Stretching zero-point energy of trifluoroacetyl bromide

Consider the 6 bonds of trifluoroacetyl bromide (SMILES O=C(Br)C(F)(F)F), leaving out all other motion: 1 and 2 are C–F (1.333 Å, a = 2.12 Å⁻¹); 3 is C–C (1.556 Å, a = 1.88 Å⁻¹); 4 is C–O (1.180 Å, a = 2.28 Å⁻¹); 5 is C–Br (1.945 Å, a = 1.62 Å⁻¹); 6 is C–F (1.327 Å, a = 2.14 Å⁻¹). With Δrᵢ a bond's extension and aᵢ its Morse parameter, let xᵢ = aᵢΔrᵢ ∈ ℝ, pᵢ = −i∂/∂xᵢ and yᵢ = 1 − exp(−xᵢ). Wilson's kinetic matrix and B3LYP/def2-SVP force constants, rounded and without couplings under 0.4%, give symmetric matrices g and f. In cm⁻¹, H = p·gp + y·fy, with

p·gp = 10.3(p₁² + p₂²) + 9.93p₃² + 12.8p₄² + 4.25p₅² + 10.5p₆² − 4.1p₁p₂ − 3.9(p₁p₃ + p₂p₃) − 4.2(p₁p₆ + p₂p₆) − 6.7p₃p₄ − 3.2p₃p₅ − 3.8p₃p₆ − 5.8p₄p₅,
y·fy = 37100(y₁² + y₂²) + 27500y₃² + 75100y₄² + 22700y₅² + 37400y₆² + 9400y₁y₂ + 4300(y₁y₃ + y₂y₃) + 480(y₁y₄ + y₂y₄) + 1800(y₁y₅ + y₂y₅) + 9300(y₁y₆ + y₂y₆) + 5800y₃y₄ + 2500y₃y₅ + 3600y₃y₆ + 13000y₄y₅ + 750y₄y₆ + 780y₅y₆.

Bound its lowest eigenvalue E. All claims are about this model, not about experiment.

Bounds, including any figure marked "at least", are rounded outwards (lower ones down, upper ones up); within lower bounds, ε and d·η/2 are rounded up. The percentages below come from the printed numbers.

Uncoupled, each bond would be a Morse oscillator with energy √(gᵢᵢfᵢᵢ) − gᵢᵢ/4, in all 2·615.592 + 520.083 + 977.249 + 309.542 + 624.033 = 3662.091. Since |2gᵢⱼpᵢpⱼ| ≤ ε(gᵢᵢpᵢ² + gⱼⱼpⱼ²) for ε = |gᵢⱼ|/√(gᵢᵢgⱼⱼ), and likewise for f, paying for the cross terms leaves the shares (0.405, 0.405, −0.118, 0.308, 0.359, 0.409) of the gᵢᵢ and (0.643, 0.643, 0.692, 0.76, 0.713, 0.671) of the fᵢᵢ. With a share that is negative, this way of separating the bonds gives no useful bound.

Completing a square with any vector field F(x) gives p·gp ≥ div F − F·g⁻¹F. Take F = N(y − η) for a matrix N with diagonal d, so that div F = Σdᵢ(1 − yᵢ), and put η = f⁻¹d/2. What remains is a quadratic form, and

E ≥ tr N − d·η/2 whenever f − Nᵀg⁻¹N ⪰ 0.

For N = diag(421.4, 421.4, 202.6, 631.4, 150.9, 426.7) that matrix has the pivots 14800, 14200, 19200, 16600, 11100, 3.57, and E ≥ 2254.4 − 4.39. The choice N = √(gf) makes the matrix vanish. Its trace is half the sum of the harmonic frequencies 483.4, 831.7, 1190.1, 1265.1, 1281.0, 1948.2, which before their rounding is at least 3499.78. It has d = (593.65, 593.65, 478.18, 962.83, 268.77, 602.70) and η = (0.00597, 0.00597, 0.00659, 0.00580, 0.00332, 0.00616), whose unrounded values give d·η/2 ≤ 10.22.

From above, take the product of exp(−bᵢ(1 − mᵢ)xᵢ + bᵢyᵢ), with b = (60.02, 60.02, 52.62, 76.6, 73.08, 59.68) and means ⟨y⟩ = m = (0.00618, 0.00618, 0.00731, 0.00581, 0.00417, 0.00639). Its energy is 1827.09 (kinetic) + 1827.06 (variances) + 11.22 (m·fm). Ritz's method multiplies it by polynomials in y. Each distance below is to the best opposite bound, 3489.56 or 3490.26, relative to the anharmonic correction 10.22.

method | bound | distance | time
N diagonal | ≥ 2250.01 | 12100% | 20 ms
N on bonds that meet (24 entries) | ≥ 3469.3 | 205% | 40 ms
N full (36 entries) | ≥ 3489.56 | 6.8% | 9 ms
degree 0 (1 function) | ≤ 3665.4 | 1720% | 40 ms
degree 2 (28 functions) | ≤ 3515.7 | 256% | 40 ms
degree 4 (210 functions) | ≤ 3494.5 | 48% | 70 ms
degree 6 (924 functions) | ≤ 3491.0 | 14% | 90 ms
degree 8 (3003 functions) | ≤ 3490.26 | 6.8% | 200 ms

So 3489.56 ≤ E ≤ 3490.26 for trifluoroacetyl bromide, and the uncoupled value is too high by at least 170.

Forcing some entries of N to zero, and maximizing its trace again, shows what the 5 kinds of pair with the largest |NᵢⱼNⱼᵢ| are worth; the loss is the fall in the lower bound. Couplings are relative to the geometric mean of the diagonal, and the correlation of the y's is the Ritz state's.

pairs | bonds | in g | in f | correlation | loss
(3,4) | C–C, C–O | −0.297 | 0.064 | −0.174 | 170
(3,5) | C–C, C–Br | −0.246 | 0.050 | −0.185 | 120
(3,6) | C–C, C–F | −0.186 | 0.056 | −0.125 | 87
(1,3) (2,3) | C–F, C–C | −0.193 | 0.067 | −0.134 | 130
(1,6) (2,6) | C–F, C–F | −0.202 | 0.125 | −0.160 | 110

Gaps and ratios use the printed bounds unless stated. Intermediate decimals and uncertified values are each rounded from full precision. The final lower bound is that of the full N, kept to eight decimals.